Delsarte–Yudin and Cohn–Woo three-point bounds for 46 particles on the sphere S¹³ with the long-range repulsion −r

N = 46 classical particles lie on the unit sphere in ℝ¹⁴, and r is the chord between two. The energy E sums −r over all 1035 pairs, and E₀ is its minimum.

Bounds are rounded outwards (lower ones down, upper ones up). The percentages that pairs and triples leave or close come from the printed bounds.

With t = x·y = 1 − r²/2, a pair has f(t) = −(2 − 2t)^(1/2). The zonal polynomials of S¹³ are P₁ = t, P₂ = (14t² − 1)/13, P₃ = (16t³ − 3t)/13, P₄ = (96t⁴ − 32t² + 1)/65, … By the addition theorem, each structure factor S_k = 1 + (1/23) Σ_pairs P_k(t) is a sum of squares. For h = Σ c_k P_k,
E = 1058 c₀ − 23 h(1) + Σ_pairs (f − h) + 23 Σ_(k≥1) c_k S_k,
so E₀ ≥ 1058 c₀ − 23 h(1) if h ≤ f and c₁, c₂, … ≥ 0.

Where should h touch f? The uniform moments are ⟨t^j⟩ = 0, 1/14, 0, 3/224, … If S₁ to S_m vanished, a particle's 45 partners would have Σ t^j = 46⟨t^j⟩ − 1 = −1, 16/7, −1, −43/112, … up to j = m. Rule m, the Gauss or Radau quadrature for these sums, puts w partners at each root t of a polynomial. As f's derivatives are nonnegative, its Hermite interpolant there is an h ≤ f. Each has c_k ≥ 0, and proves E₀ ≥ 23 Σ w f. The last column is the rule's own 1 + Σ w P_(m+1)(t), which no real configuration can make negative. All entries are calculated from the unrounded t and w.
m | polynomial | t (w) | f(t) | lower bound | S_(m+1)
1 | 45t + 1 | −0.022 (45) | −1.430 | −1479.89 | −2.4
2 | (t + 1)(308t − 9) | −1 (2.25), 0.029 (42.75) | −2.000, −1.393 | −1473.55 | −1.5
3 | 217t² + 91t − 9 | −0.502 (8.07), 0.083 (36.93) | −1.733, −1.355 | −1472.228 | 1.3
At m = 4, the rule has a root outside (−1, 1). Rule 3 has S₅ = 1.4, S₆ = 0.83, S₇ = 0.91, S₈ = 1.1, S₉ = 1.0, and nothing negative up to k = 16, so by duality those degrees add nothing.

For an explicit h of degree 3, round the nodes to −0.5, −0.5, 0.1, 0.1 (doubled where h is tangent). Calculated unrounded and shown to 6 decimals, f's divided differences are
order 0: −1.732051, −1.732051, −1.341641, −1.341641
order 1: 0.57735, 0.650683, 0.745356
order 2: 0.122222, 0.157788
order 3: 0.059276
h = −1.732051 + 0.57735(t + 0.5) + 0.122222(t + 0.5)² + 0.059276(t + 0.5)²(t − 0.1)
= −1.414302 + 0.708464t + 0.175571t² + 0.059276t³
= −1.401761 + 0.719578 P₁ + 0.16303 P₂ + 0.048162 P₃.
Here f − h = (t + 0.5)²(t − 0.1)² f⁽⁴⁾(ξ)/24 ≥ 0, h(1) = −0.470991 and E₀ ≥ −1472.24.

Could real particles follow rule 3? Call its shells A, B. The polynomials ℓ_a = Σ ℓ_ak P_k that are 1 on shell a and 0 on the others are 0.1413 − 1.7106 P₁, 0.8587 + 1.7106 P₁. Sums of their products would be uniform averages, so a pair in shell c, at t, would carry 46 Σ ℓ_ak ℓ_bk P_k(t)/n_k − ℓ_a(1)δ_bc − ℓ_b(1)δ_ac triangles with the other sides a and b, where n_k = 1, 14 counts harmonics. The table uses the unrounded t and ℓ.
ab on c | Gram determinant | count
AA on A | −0.009 | −0.769
AB on A | 0.531 | 7.839
BB on A | 0.728 | 29.09
AA on B | 0.531 | 1.713
AB on B | 0.728 | 6.357
BB on B | 0.981 | 29.572
The count is negative for AA on A. About one particle, each of its B partners would see others at azimuthal cosines −0.512 (×6.357), 0.076 (×29.572), so (from the unrounded values) their structure factors on S¹² would start 0, 0, 0.2, 1.32, 1.33, 0.82.

For three distinct particles x, y, z let u = x·y, v = x·z, p = y·z − uv and q = (1 − u²)(1 − v²). The zonal polynomials of the azimuths about x become Q₀ = 1, Q₁ = p, Q₂ = (13p² − q)/12, Q₃ = (5p³ − pq)/4, Q₄ = (85p⁴ − 30p²q + q²)/56, Q₅ = (323p⁵ − 170p³q + 15pq²)/168, … Averaged over triples, M_k[i, j] = 44⟨u^i v^j Q_k⟩ + ⟨u^(i+j) (1 − u²)^k⟩ is positive semidefinite, by the same addition theorem, and the Gram determinant requires q ≥ p². A semidefinite program adds this up to total degree D, and interval arithmetic verifies its bound.
D | moments | nearest shells t (w) with w > 0.06, uncertified | lower bound | seconds
6 | 22 | −0.5 (7.8), −0.02 (4.3), 0.09 (32.8) | −1472.212 | 0.08
8 | 40 | −0.6 (4.6), −0.21 (6.6), 0.09 (32.5), 0.29 (1.2) | −1472.1307 | 0.1
10 | 66 | −0.58 (5.3), −0.32 (0.5), −0.004 (26), 0.18 (13.2) | −1472.1238 | 1.2
12 | 101 | −0.58 (5.6), 0 (27.7), 0.19 (11.7) | −1472.1230 | 1.2
14 | 146 | −0.58 (5.6), 0 (27.7), 0.19 (11.7) | no gain | 1.9
16 | 203 | −0.58 (5.6), 0 (27.7), 0.19 (11.7) | no gain | 14

The best of 1000 numerical descents has, numerically, 4 kinds of site (20 + 10 + 8 + 8), with t from −0.611 to 0.239. Its verified energy gives −1472.1230 ≤ E₀ ≤ −1472.0883. Random positions average −1449.73, so the correlation energy (the amount that the upper bound saves) is 22.36. Pairs alone leave 0.62% of the correlation energy. Triples close 11.5% of that at D = 6, 69.6% at D = 8, 74.6% at D = 10, 75.2% at D = 12, 75.2% at D = 14 and 75.2% at D = 16, leaving 0.16%.

At D = 8 the gain over pairs (uncertified) falls to 59% without M₀, 17% without M₁ and 42% without M₂. It stays above 95% without any one of q ≥ p², M₃ and M₄. At D = 12, S₁ to S₅ are 0, 0, 0, 1.5, 1.2 in the relaxed optimum (where 0 means under 10⁻⁴) and 4.8×10⁻¹⁰, 0.0015, 0.0051, 1.6, 1.1 in the trial. On the trial, the certificate's slack comes from penalized triangles (50%), M₂ (19%), M₃ (16%), pairs off the contacts (10%) and smaller terms (5%). No pair's slack can exceed the gap, so interval bounds on it show that a ground state has every r ≥ 0.28.